A particle in a wavy disc with the harmonics 3 and 6

A hard wall follows (ρ cos t, ρ sin t), with ρ = 1 + 0.05 cos 3t − 0.02 cos 6t. Bound the lowest eigenvalue λ of the continuum −∇² inside.

Bounds, including those on the sums u and v, are rounded outwards (lower ones down, upper ones up). Percentages come from the printed bounds.

The area is 1.00145π, so Faber–Krahn gives λ ≥ 5.774. In polar coordinates, these two sums solve −∇²ψ = k²ψ exactly, for k = 2.4 and 2.43:

u = J₀(2.4r) + 0.34 J₃(2.4r) cos 3θ − 8.9 J₆(2.4r) cos 6θ + 400 J₉(2.4r) cos 9θ
v = J₀(2.43r) + 0.34 J₃(2.43r) cos 3θ − 8.3 J₆(2.43r) cos 6θ + 360 J₉(2.43r) cos 9θ

Along the part of the wall that symmetry doesn't repeat, with each term rounded to three decimals and left out if that gives zero:

t | r | u on the wall | v on the wall
0° | 1.030 | −0.034 + 0.072 − 0.035 + 0.006 = 0.009 | −0.050 + 0.074 − 0.035 + 0.006 = −0.005
10° | 1.033 | −0.038 + 0.063 − 0.018 = 0.007 | −0.054 + 0.064 − 0.018 = −0.008
20° | 1.035 | −0.040 + 0.036 + 0.018 − 0.007 = 0.007 | −0.056 + 0.037 + 0.018 − 0.007 = −0.008
30° | 1.020 | −0.022 + 0.033 = 0.011 | −0.038 + 0.033 = −0.005
40° | 0.985 | 0.021 − 0.033 + 0.014 + 0.004 = 0.006 | 0.006 − 0.033 + 0.014 + 0.004 = −0.009
50° | 0.947 | 0.071 − 0.052 − 0.011 = 0.008 | 0.055 − 0.053 − 0.011 = −0.009
60° | 0.930 | 0.093 − 0.057 − 0.020 − 0.003 = 0.013 | 0.077 − 0.059 − 0.020 − 0.003 = −0.005

A fine grid with a bound on the second derivative proves u ≥ 0.0057 and v ≤ −0.0039 on the whole wall. As v(0) = 1, a nodal domain of v lies inside, so λ ≤ 2.43² = 5.9049. If u were negative somewhere inside, that nodal domain would have the level 2.4², and so by Faber–Krahn an area of at least 1.004π. The area 1.00145π is too small. So u is positive, and by Barta λ ≥ 2.4² = 5.76, which falls short of the first bound. Linear programs for the coefficients, which must leave a margin for the gaps in the grid, give:

highest order | lower | upper | gap/upper | time
0 | 5.39 | 6.69 | 19% | 0.2 s
3 | 5.55 | 6.11 | 9.2% | 0.3 s
6 | 5.78 | 5.90 | 2.0% | 0.3 s
12 | 5.830 | 5.849 | 0.32% | 0.5 s
21 | 5.8385 | 5.8404 | 0.033% | 0.6 s

The best lower bound, 5.8385, beats Faber–Krahn by 1.1%.